O(2) quantum rotors on the chain with third neighbours

Each site of the infinite chain with third neighbours (short bonds join i to i + 1, and long bonds i to i + 3) has a unit vector n with 2 components, whose squared angular momentum L² has levels l². A site has 2 short bonds and 2 long bonds.
H = ½ Σ L_i² − (1/8) Σ_short n_i·n_j − (1/16) Σ_long n_i·n_j.
Bound the ground-state energy per site, e.

Bounds are rounded outwards (lower ones down, upper ones up). Gaps come from the printed bounds.

Write the coupling as −(3/16)n·γn, where the matrix γ has 1/3 on short bonds and 1/6 on long bonds. Then −1 ≤ γ ≤ 1, and dropping L² gives e ≥ −3/16. Next give each bond the share |γ_ij| of its ends' kinetic energy. Its ground state is rotation invariant, and there it is |γ_ij| times the pendulum L² − (3/8) cos θ, with cos θ = n_i·n_j, which is tridiagonal on the zonal harmonics C_l, since cos θ C_l = ½(C_(l+1) + C_|l−1|). Its off-diagonal entries are negative, so putting any positive numbers in place of the C_l bounds it by the least ratio of a row's value to its C_l. Successive ratios C_l/C_(l−1) = 0.178, 0.0484, 1, 1, … give at least −0.06684. The shares add up to ½ per site, so e ≥ −0.034.

Completing a square gives L_i² ≥ div F_i − F_i² for any tangent field F_i. For a matrix B = b(γ), let F_i be the part of (Bn)_i tangent to the sphere, and s = n_i·(Bn)_i. Then L_i² ≥ B_ii − s + s² − (Bn)_i², and s² − s ≥ −1/4. What is left of H is a quadratic form in unit vectors, which its extreme eigenvalue bounds, so
e ≥ ½ tr b − 1/8 − ½ max(b² + (3/8)γ),
with the trace taken per site and the maximum over −1 ≤ γ ≤ 1. Closed walks, with steps u = 1/3 and v = 1/6, give tr γ² = 2u² + 2v² = 5/18, tr γ⁴ = 6u⁴ + 8u³v + 24u²v² + 6v⁴ = 131/648 and tr γ⁶ = 20u⁶ + 60u⁵v + 180u⁴v² + 120u³v³ + 180u²v⁴ + 20v⁶ ≈ 0.167, while tr γ = tr γ³ = tr γ⁵ = 0.
b = 0.635 − 0.295γ has tr b = 0.635 and b² + (3/8)γ = 0.403225 + 0.00035γ + 0.087025γ² ≤ 0.4906, so e ≥ −0.053.
b = 0.652 − 0.314γ − 0.102γ² has tr b ≈ 0.62367 and b² + (3/8)γ = 0.425104 − 0.034456γ − 0.034412γ² + 0.064056γ³ + 0.010404γ⁴ ≤ 0.4308, so e ≥ −0.029.
b = 0.642 − 0.292γ − 0.102γ² − 0.055γ³ has tr b ≈ 0.61367 and b² + (3/8)γ = 0.412164 + 0.000072γ − 0.045704γ² − 0.011052γ³ + 0.042524γ⁴ + 0.01122γ⁵ + 0.003025γ⁶ ≤ 0.4123, so e ≥ −0.025.
The spherical model's b = √(0.3946 − (3/8)γ) has tr b ≥ 0.6005 by Gauss quadrature, so e ≥ −0.023.

From above, independent rotors with |ψ|² = exp(κ cos θ) have ⟨cos θ⟩ = m(κ) = I₁(κ)/I₀(κ) and energy (1/8)κm − (3/16)m². No κ that was tried goes below 0. Let h = (3/8)γn. The Jastrow state |ψ|² = exp(½β Σ n·h) has, by parts, the energy ((1/8)β − ½)⟨n·h⟩. Take β = 1.9. Given the neighbours, n·h has the mean |h|m(β|h|). As m(x)/x falls, |h| ≤ 3/8, and ⟨h²⟩ ≥ 5/128 by Griffiths' inequality, ⟨n·h⟩ ≥ (5/48)m(0.7125) ≥ 0.03493, and e ≤ −0.009.

The table collects the lower bounds, by the degree of b. Gaps to −0.009 are relative to the best trial state's |e|, 0.009.
method | e ≥ | gap | seconds
single bonds | −0.034 | 278% | –
degree 1 | −0.053 | 489% | 0.003
degree 2 | −0.029 | 222% | 0.006
degree 3 | −0.025 | 178% | 0.006
degree 5 | −0.023 | 156% | 0.02
degree 8 | −0.023 | 156% | 0.03
square root | −0.023 | 156% | 0.1
So −0.023 ≤ e ≤ −0.009. Second-order perturbation theory gives −(1/64 + 1/256)/2 ≈ −0.010, which isn't excluded. Spin waves give −3/16 + 1/2 × 0.579 ≈ 0.10, above a trial state.

With the coupling scaled, and the better lower bound's gap relative to the size of the upper bound:
factor | e ≥ (bonds) | e ≥ (square root) | e ≤ | state | gap
1/8 | −0.000552 | −0.000307 | −0.000152 | Jastrow | 102%
1/4 | −0.00220 | −0.00124 | −0.00060 | Jastrow | 107%
1/2 | −0.00867 | −0.00508 | −0.00239 | Jastrow | 113%
2 | −0.118 | −0.091 | −0.032 | Jastrow | 184%
4 | −0.355 | −0.297 | −0.199 | product | 49%
16 | −2.169 | −1.968 | −1.835 | product | 7.2%